The lowest ³Pᵉ level of He, with all forces screened at κ = 0.3

Two electrons move in continuous space around a fixed nucleus of charge 2. In atomic units,
H = p₁²/2 + p₂²/2 − 2exp(−0.3r₁)/r₁ − 2exp(−0.3r₂)/r₂ + exp(−0.3r₁₂)/r₁₂.
The ³Pᵉ sector has L = 1, even parity and antisymmetry in the positions of 1 and 2. It has no s orbitals, so its continuum starts at E∞, the screened 2p energy of He⁺. Enclose its lowest level E₁, relative to the binding energy B₁ = E∞ − E₁, taking the bound on E₂ from a homotopy.

Bounds and the final range are rounded outwards (lower ends down, upper ends up). Gaps and shortfalls come from the printed numbers, unless stated otherwise.

The start. Dropping exp(−0.3r₁₂)/r₁₂ leaves H(0), two electrons in −2exp(−0.3r)/r. Counting nodes in interval arithmetic gives −0.08441956 ≤ E∞ ≤ −0.08441955. Every other orbital with l ≥ 1 lies above −0.00050, and twice that exceeds E∞, so below E∞ one electron stays in 2p. Screening raises a level by between 0 and 0.6:
orbital | Coulomb | screened ≥ | Coulomb + 0.6
2p | −0.50000 | −0.08442 | 0.10000
There is no 3p level below −0.0005.
Adding E∞, the lowest ³Pᵉ levels of H(0) are at least −0.16884 (2p²) and −0.08492 (all the rest).

The homotopy. H(t) = H(0) + t exp(−0.3r₁₂)/r₁₂ increases with t, so E₂ ≥ −0.08492, which is H(0)'s bound, holds at t = 1 too, with no intermediate step.

Temple and Lehmann. Take the bound on E₂ as ρ = −0.08492. No level lies between E₁ and ρ, so (H − E₁)(H + 0.08492) ≥ 0. Any ψ with ⟨H⟩ < −0.08492 and variance σ² then gives E₁ ≥ ⟨H⟩ − σ²/(−0.08492 − ⟨H⟩). Temple's bound uses the lowest Rayleigh–Ritz function, and Lehmann's the function that maximizes the right-hand side, among
ψ = AP(Ω) exp(−r₁ − 0.54r₂) + AP(Ω − 2) exp(−2.2r₁ − 2.2r₂) − (1 ↔ 2),
where wⱼ = xⱼ + iyⱼ, A = w₁z₂ − z₁w₂, and each P(n) is any polynomial of degree n in r₁, r₂, r₁₂ (absent for n < 0). The table gives the Ritz upper bound, that function's variance, the two lower bounds, and the gap from Lehmann to Ritz.
Ω | terms | Ritz | σ² | Temple | Lehmann | gap/B₁ | seconds
0 | 1 | −0.08665 | 0.00577 | −3.5 | −3.5 | 230 | 0.06
1 | 4 | −0.09543 | 0.00245 | −0.33 | −0.28 | 12 | 0.09
2 | 11 | −0.09889 | 4.41e-4 | −0.131 | −0.111 | 0.80 | 0.2
3 | 23 | −0.09940 | 1.48e-4 | −0.110 | −0.1023 | 0.19 | 0.5
4 | 42 | −0.09952 | 3.16e-5 | −0.1017 | −0.09992 | 0.026 | 0.9
5 | 69 | −0.099545 | 7.31e-6 | −0.10005 | −0.099621 | 0.0050 | 2
6 | 106 | −0.099549 | 1.52e-6 | −0.09966 | −0.099562 | 8.6e-4 | 4
7 | 154 | −0.0995498 | 3.22e-7 | −0.099572 | −0.0995521 | 1.5e-4 | 7
At Ω = 2, by the unrounded values, Lehmann gives up about 4.6e-4 in ⟨H⟩ to cut σ² from 4.41e-4 to 1.65e-4. Interval arithmetic certifies −0.0995521 ≤ E₁ ≤ −0.0995498, and the upper bound gives the scale B₁ ≈ 0.01513.

A certificate of 8 terms:
ψ = (1 − 0.12r₂ − 0.16r₁ + 0.1r₁₂ + 0.015r₂² + 0.033r₁² + 0.017r₁r₁₂ − 0.0076r₁₂²) A exp(−r₁ − 0.54r₂) − (1 ↔ 2)
has ⟨H⟩ ≈ −0.0983 and σ² ≈ 1.92e-4. Subtracting 1.92e-4/0.01338 gives E₁ ≥ −0.113, which is 0.89 B₁ short of the upper bound. Refitting without each term in turn, with unrounded coefficients, multiplies the shortfall by 28, 1.7, 6.0, 4.1, 1.8, 4.8, 3.0, 2.5.

What mattered for E₁. With the space at Ω = 6 restricted in one way at a time, the unrounded bounds lie this far from the unrounded Ritz value at Ω = 7, in units of B₁:
restriction | terms | Ritz above | Lehmann below
full space | 106 | 4.6e-5 | 7.5e-4
without exp(−2.2r₁ − 2.2r₂) | 84 | 1.6e-4 | 0.0032
no r₁₂ in P | 37 | 0.13 | 8.3
even powers of r₁₂ in P | 64 | 0.0045 | 1.1
P linear in r₁₂ | 64 | 0.0025 | 0.24
P quadratic in r₁₂ | 83 | 9.2e-5 | 0.0063

What follows. One unit of energy is about 27.211 eV, and the approximate values come from the lower ends. The last 2 columns show how far each lower bound falls short of the best upper one, divided by that level's scale.
k | Bₖ | ≈ Bₖ in eV | H(0) | Lehmann
1 | 0.0151302 to 0.0151326 | 0.412 | 4.6 | 1.5e-4
Any second ³Pᵉ level is bound by at most 0.00051.